Local energies of the spin-½ Heisenberg comb

Each cell n ∈ ℤ has spins aₙ and bₙ of length ½ (ħ = 1), and

H = Σₙ [aₙ·aₙ₊₁ + 0.5 aₙ·bₙ].

Bound the ground-state energy per cell, e, by Barta's inequality with Jastrow functions.

Bounds are rounded outwards (lower ones down, upper ones and ⟨H⟩ up), but a fraction's decimal after ≈ is rounded to the nearest. Gaps come from the printed bounds.

Turning a₁, b₂, a₃, b₄, … by π about z leaves no positive off-diagonal element. The ground state is then nonnegative, so for any ψ > 0, e is an average of the local energy Hψ/ψ per cell over configurations, and at least its minimum. A pattern lists the sites in the order a₁, b₁, a₂, … and repeats.

For ψ = 1 the local energy is 0.375 on ↑↑, −0.125 on ↑↓, 0.125 on ↑↑↑↓, −0.875 on ↑↑↓↑, −1.125 on ↑↓↓↑ and −19/24 on ↑↓↑↓↓↑, and a search of all patterns finds nothing lower than −1.125.

For ψ = Πₙ u^(2 bᶻₙaᶻₙ₊₁), lowering aᶻₙ and raising aᶻₙ₊₁ multiplies ψ by u^(−2bᶻₙ₋₁ + 2bᶻₙ); lowering aᶻₙ and raising bᶻₙ, by u^(−2bᶻₙ₋₁ + 2aᶻₙ₊₁) (with the values before the move).

pattern | local energy | at u = 11/9
↑↑ | 0.375 | 0.3750
↑↓ | 0.125 − 0.25u² | −0.2485
↑↑↑↓ | 0.125 | 0.1250
↑↑↓↑ | −0.875 | −0.8750
↑↑↓↓ | −0.125 − 0.5u² | −0.8719
↑↓↓↑ | −0.375 − 0.75u⁻² | −0.8771
↑↑↓↑↑↓↓↓ | −0.5625 − 0.1875u⁻² − 0.125u² | −0.8747

Each piece of the local energy depends on at most four consecutive spins, so a configuration is a path through overlapping words, and the lowest is a cycle. The table shows a few, including the lowest from a search of them all, the pattern ↑↓↓↑, so e ≥ −849/968 ≈ −0.8771.

For ψ = Πₙ u^(2 aᶻₙbᶻₙ) v^(2 aᶻₙaᶻₙ₊₁) w^(2 bᶻₙaᶻₙ₊₁), lowering aᶻₙ and raising aᶻₙ₊₁ multiplies ψ by u^(−2bᶻₙ + 2bᶻₙ₊₁) v^(−2aᶻₙ₋₁ + 2aᶻₙ₊₂) w^(−2bᶻₙ₋₁ + 2bᶻₙ); lowering aᶻₙ and raising bᶻₙ, by v^(−2aᶻₙ₋₁ − 2aᶻₙ₊₁) w^(−2bᶻₙ₋₁ + 2aᶻₙ₊₁).

pattern | local energy | at u = 11/14, v = 3/4, w = 16/15
↑↑ | 0.375 | 0.3750
↑↓ | 0.125 − 0.25v⁻²w² | −0.3807
↑↑↑↓ | 0.25 − 0.125v⁻² | 0.0278
↑↑↓↑ | −0.25 − 0.625v² | −0.6016
↑↑↓↓ | −0.125 − 0.5u⁻²v²w² | −0.6433
↑↓↓↑ | −0.375 − 0.25v²w⁻² − 0.5u²v²w⁻² | −0.6512
↑↑↓↑↓↑ | −13/24 − (1/12)w² | −0.6365
↑↓↑↓↓↑↓↑ | −0.375 − 0.25u²v⁻² | −0.6494

With words of seven spins, the search finds no cycle below the pattern ↑↓↓↑, so e ≥ −0.6512.

A matrix-product state of bond dimension 32 gives e ≤ −0.5796. Each row below optimizes one factor for every product of z components of its type and of even degree. Distances count places in the order above. The factors printed above were simplified, so a row of the same type can do better. A gap is the distance to −0.5796 as a fraction of |e| ≈ 0.5796.

products | factors | e ≥ | gap | some lowest patterns | ⟨H⟩ in ψ | time
pairs, distance ≤ 1 | 2 | −0.87501 | 51% | ↑↑↓↓, ↑↓↓↑, ↑↑↓↑↑↓↓↓ | −0.35999 | 0.01 s
pairs, distance ≤ 2 | 4 | −0.646 | 11% | ↑↓↓↑, ↑↑↓↑↓↑, ↑↓↑↓↓↑↓↑ | −0.521 | 0.03 s
pairs, distance ≤ 3 | 6 | −0.645 | 11% | ↑↑↓↓, ↑↓↓↑, ↑↑↓↑↓↑ | −0.525 | 0.03 s
pairs, distance ≤ 4 | 8 | −0.631 | 8.9% | ↑↓↓↑, ↑↑↑↑↓↓↓↓, ↑↓↑↓↓↑↓↑ | −0.538 | 0.06 s
pairs, distance ≤ 5 | 10 | −0.627 | 8.2% | ↑↑↓↓, ↑↓↓↑, ↑↑↑↑↓↓↓↓ | −0.531 | 0.2 s
pairs, distance ≤ 6 | 12 | −0.619 | 6.8% | ↑↓↓↑, ↑↓↑↓↓↑↓↑, ↑↑↑↑↓↓↓↑↓↓ | not computed | 1 s
degree ≤ 4, distance ≤ 3 | 8 | −0.642 | 11% | ↑↑↓↓, ↑↓↓↑, ↑↑↓↑↓↑ | −0.511 | 0.06 s
degree ≤ 4, distance ≤ 4 | 16 | −0.621 | 7.1% | ↑↑↓↓, ↑↓↓↑, ↑↑↑↓↓↓↓↑ | −0.552 | 0.2 s

So local energies and that state give −0.619 ≤ e ≤ −0.5796. The lower bound comes from the optimized factors of the row “pairs, distance ≤ 6”, by a separate certificate that is not printed. For comparison, locally translation-invariant density matrices on ten spins give e ≥ −0.5860 (0.5 s), a gap of 0.0064, which is 6.2 times narrower than the 0.0394 of local energies. Altogether, with those density matrices, −0.5860 ≤ e ≤ −0.5796.